Weighted cluster bounds for the spinless t–V model on a chain with hexagons and five sites per cell at n = 1/2

Spinless fermions move on an infinite one-dimensional lattice with sites A, B, C, D and E in each cell. Each cell's bonds, with the far end's cell offset in brackets, are of four types:
  α: A–B
  β: A–D, C–A(1)
  γ: A–E
  δ: B–C, D–B(1)
Coordination numbers are 4 for A, 3 for B, 2 for C and D, and 1 for E.

  H = Σ_bonds [−t T_ij + V q_i q_j],

with T_ij = c†_i c_j + h.c. and q_i = n_i − ½. Here t = 1 and V = 0.5. There are n = 1/2 fermions per site, or 5/2 per cell, and e is the ground-state energy per site. How well do clusters of 2 to 14 sites bound e from below?

Bounds are rounded outwards (lower ones down, upper ones up). Unless stated otherwise, gaps and percentages come from the printed numbers.

Single bonds. First write H as a sum of two-site operators h.
  α, 1 per cell (1 = A, 2 = B): h = −T_12 + 0.5 q_1 q_2. With N = 0 to 2 fermions the lowest levels are 0.125, −1.125 and 0.125.
  β, 2 per cell (1 = A, 2 = D): the same h as α.
  γ, 1 per cell (1 = A, 2 = E): the same h as α.
  δ, 2 per cell (1 = B, 2 = C): the same h as α.
The minima add, so e ≥ [−1.125 + 2 × (−1.125) − 1.125 + 2 × (−1.125)]/5 = −1.3500.

Upper bounds come from trial states. Uncorrelated sites, filled at random, have energy 0. A Hartree–Fock state in a doubled cell (densities that differ by up to 0.50 on equivalent sites) gives e ≤ −0.6792. Matrix-product states of bond dimension 16 and 40 give e ≤ −0.6809 and −0.6815. A gap is the distance from a lower bound to −0.6815, relative to the energy 0.6815 gained over the uncorrelated sites.

Anderson's clusters. Averaging a ground state over the lattice's symmetries keeps its energy and gives equivalent terms equal means. The equivalent sites are C ~ D. So if a cluster operator h has the same total coefficient, for each type of term, as one cell of H, then 5e = ⟨h⟩, which is at least the lowest level λ of h over all sectors of particle number. Particle–hole symmetry makes a chemical potential unnecessary. A cluster's means refer to the lowest state of h, or to a mixture if there are several. Several clusters (I, II, …) may share h, and then their λ add. In equal sharing, each of them counts once for every symmetric copy that it has per cell. The table gives the lower bound on e when each total is shared equally, and when the shares are optimized. Sites are named by position, so B1 is site B of cell 1.
row | sites | shape | bonds | largest sector | equal weights | optimized | gap | seconds
(a) | A0 B0 E0; A0 D0 B1 | path; path | 1α 1γ; 1β 1δ | 3 | −0.9269 | −0.9269 | 36% | <0.1
(b) | A0 B0 C0 E0; A0 B0 D0 E0 | path; star | 1α 1γ 1δ; 1α 1β 1γ | 6 | −1.0426 | −0.9646 | 42% | <0.1
(c) | A0 D0 E0 B1; D0 A1 B1 C1 | path; star | 1β 1γ 1δ; 1α 2δ | 6 | −0.8857 | −0.8619 | 26% | <0.1
(d) | A0 B0 C0 D0 E0 | tree | 1α 1β 1γ 1δ | 10 | −0.9641 | −0.9641 | 41% | <0.1
(e) | A0 B0 D0 E0 B1 | tree | 1α 1β 1γ 1δ | 10 | −0.8632 | −0.8632 | 27% | <0.1
(f) | C0 D0 A1 B1 C1 E1 | tree | 1α 1β 1γ 2δ | 20 | −0.8272 | −0.8272 | 21% | <0.1
(g) | B0 C0 A1 B1 D1 E1 | tree | 1α 2β 1γ 1δ | 20 | −0.8487 | −0.8324 | 22% | <0.1
(h) | A0 B0 C0 D0 E0 A1 B1 | 6-ring, one dangling site | 2α 2β 1γ 2δ | 35 | −0.8420 | −0.8291 | 22% | <0.1
(i) | B0 C0 A1 B1 D1 E1 B2 | tree | 1α 2β 1γ 2δ | 35 | −0.8308 | −0.8308 | 22% | <0.1
(j) | A0 B0 C0 D0 E0 A1 B1 E1 | 6-ring, two dangling sites | 2α 2β 2γ 2δ | 70 | −0.8291 | −0.8291 | 22% | <0.1
(k) | B0 C0 D0 A1 B1 C1 D1 E1 | tree | 1α 2β 1γ 3δ | 70 | −0.7442 | −0.7124 | 4.5% | <0.1
(l) | A0 B0 C0 D0 E0 A1 B1 C1 E1 | 6-ring, three dangling sites | 2α 2β 2γ 3δ | 126 | −0.7936 | −0.7651 | 12% | 0.2
(m) | A0 B0 C0 D0 A1 B1 C1 D1 E1 | 6-ring, three dangling sites | 2α 3β 1γ 3δ | 126 | −0.7944 | −0.7122 | 4.5% | 0.3
(n) | A0 B0 C0 D0 E0 A1 B1 C1 D1 E1 | 6-ring, four dangling sites | 2α 3β 2γ 3δ | 252 | −0.7598 | −0.7121 | 4.5% | 0.5
(o) | C0 D0 A1 B1 C1 D1 E1 A2 B2 C2 | 6-ring, four dangling sites | 2α 3β 1γ 4δ | 252 | −0.7578 | −0.6954 | 2.0% | 0.4
(p) | A0 B0 C0 D0 E0 A1 B1 C1 D1 E1 A2 B2 | two 6-rings, two dangling sites | 3α 4β 2γ 4δ | 924 | −0.7950 | −0.7109 | 4.3% | 4
(q) | C0 D0 A1 B1 C1 D1 E1 A2 B2 C2 D2 E2 | 6-ring, six dangling sites | 2α 4β 2γ 4δ | 924 | −0.6995 | −0.6947 | 1.9% | 0.8
(r) | A0 B0 C0 D0 E0 A1 B1 C1 D1 E1 A2 B2 C2 E2 | two 6-rings, four dangling sites | 3α 4β 3γ 5δ | 3432 | −0.7444 | −0.6947 | 1.9% | 18
(s) | A0 B0 C0 D0 A1 B1 C1 D1 E1 A2 B2 C2 D2 E2 | two 6-rings, four dangling sites | 3α 5β 2γ 5δ | 3432 | −0.7464 | −0.6941 | 1.8% | 41
With equal weights (b), (d), (h), (i), (j), (l), (m), (n), (o), (p), (r) and (s) each lose to some smaller cluster. Optimized, (o) with 10 sites beats every equal-weight row. At equal size, optimized (k) beats (j) and (q) beats (p) despite having fewer bonds.

Number the sites as listed, from 1. Row (b) has bonds α 12, γ 14, δ 23 in I and α 12, β 13, γ 14 in II. Its optimized weights round to
  h on I = −0.45 T_12 − 2 T_23 + 0.52 q_1 q_2 + q_2 q_3.
  h on II = −0.55 T_12 − 2 T_13 − T_14 − 0.02 q_1 q_2 + q_1 q_3 + 0.5 q_1 q_4.
With 0, 1, 2, … fermions the lowest levels are about 0.38, −2.299, −2.299, −2.299, 0.38 on I; 0.37, −2.524, −2.523, −2.524, 0.37 on II. The proved minima give e ≥ [−2.2993 − 2.5236]/5 ≥ −0.9646.

Row (c) has bonds β 12, γ 13, δ 24 in I and α 23, δ 13 34 in II. Its optimized weights round to
  h on I = −2 T_12 − T_13 − 0.26 T_24 + q_1 q_2 + 0.5 q_1 q_3 + 0.48 q_2 q_4.
  h on II = −T_23 − 1.74(T_13 + T_34)/2 + 0.5 q_2 q_3 + 0.52(q_1 q_3 + q_3 q_4)/2.
The levels are about 0.49, −2.46, −2.625, −2.46, 0.49 on I; 0.25, −1.684, −1.676, −1.684, 0.25 on II. The proved minima give e ≥ [−2.6253 − 1.6840]/5 ≥ −0.8619.

Row (g) has bonds α 34, β 23 35, γ 36, δ 12. Its optimized weights round to
  h = −T_34 − 1.36 T_23 − 0.64 T_35 − T_36 − 2 T_12 + 0.5 q_3 q_4 + 1.06 q_2 q_3 − 0.06 q_3 q_5 + 0.5 q_3 q_6 + q_1 q_2.
The levels are about 0.75, −2.71, −4.162, −4.161, −4.162, −2.71, 0.75. The proved minimum gives e ≥ −4.1618/5 ≥ −0.8324.

Row (k) has bonds α 45, β 24 47, γ 48, δ 12 35 56. In its certificate, h is the sum over rows of the coefficient times the average of the operators.
operators | equal share | mean at equal shares (uncertified) | optimized coefficient, rounded
T_ij on β bonds, total −2:
  T_24 | 1/2 | 0.38 | −0.99
  T_47 | 1/2 | 0.60 | −1.01
T_ij on δ bonds, total −2:
  T_12 | 1/3 | 0.92 | −0.03
  T_35, T_56 | 2/3 | 0.66 | −1.97
q_i q_j on β bonds, total 1:
  q_2 q_4 | 1/2 | −0.05 | 0.57
  q_4 q_7 | 1/2 | −0.10 | 0.43
q_i q_j on δ bonds, total 1:
  q_1 q_2 | 1/3 | −0.21 | −0.06
  q_3 q_5, q_5 q_6 | 2/3 | −0.12 | 1.06
The terms that leave no choice add −T_45 − T_48 + 0.5 q_4 q_5 + 0.5 q_4 q_8.
The levels are about 0.75, −2.13, −3.561, −3.566, −3.561, −3.566, −3.561, −2.13, 0.75. The proved minimum gives e ≥ −3.5657/5 ≥ −0.7132. A separate certificate, not shown, has less rounded coefficients, and its own minimum over all particle numbers gives −0.7124. Equal weights let ⟨T_12⟩ exceed ⟨T_35⟩ by 0.26, and the optimum brings both to about 0.67.

Reweighting (k) gains 0.0318, or 51% of its gap at equal weights. By the unrounded bounds of separate runs, reweighting only T_ij gives 88% of that gain and only q_i q_j gives 67%.

The gap 0.0309 of (k) splits among the terms of H by the difference of their uncertified means:
term | coefficient per site | mean in the bound | in the best trial state | part of the gap
T_ij on α bonds | −0.2 | 0.283 | 0.330 | −0.009
T_ij on β bonds | −0.4 | 0.548 | 0.458 | 0.036
T_ij on γ bonds | −0.2 | 0.551 | 0.643 | −0.018
T_ij on δ bonds | −0.4 | 0.674 | 0.629 | 0.018
q_i q_j on α bonds | 0.1 | −0.032 | −0.039 | −0.001
q_i q_j on β bonds | 0.2 | −0.093 | −0.069 | 0.005
q_i q_j on γ bonds | 0.1 | −0.094 | −0.119 | −0.003
q_i q_j on δ bonds | 0.2 | −0.128 | −0.112 | 0.003

Result: −0.6941 ≤ e ≤ −0.6815, a gap of 1.8%. The lower bound comes from row (s), by a separate certificate that is not shown.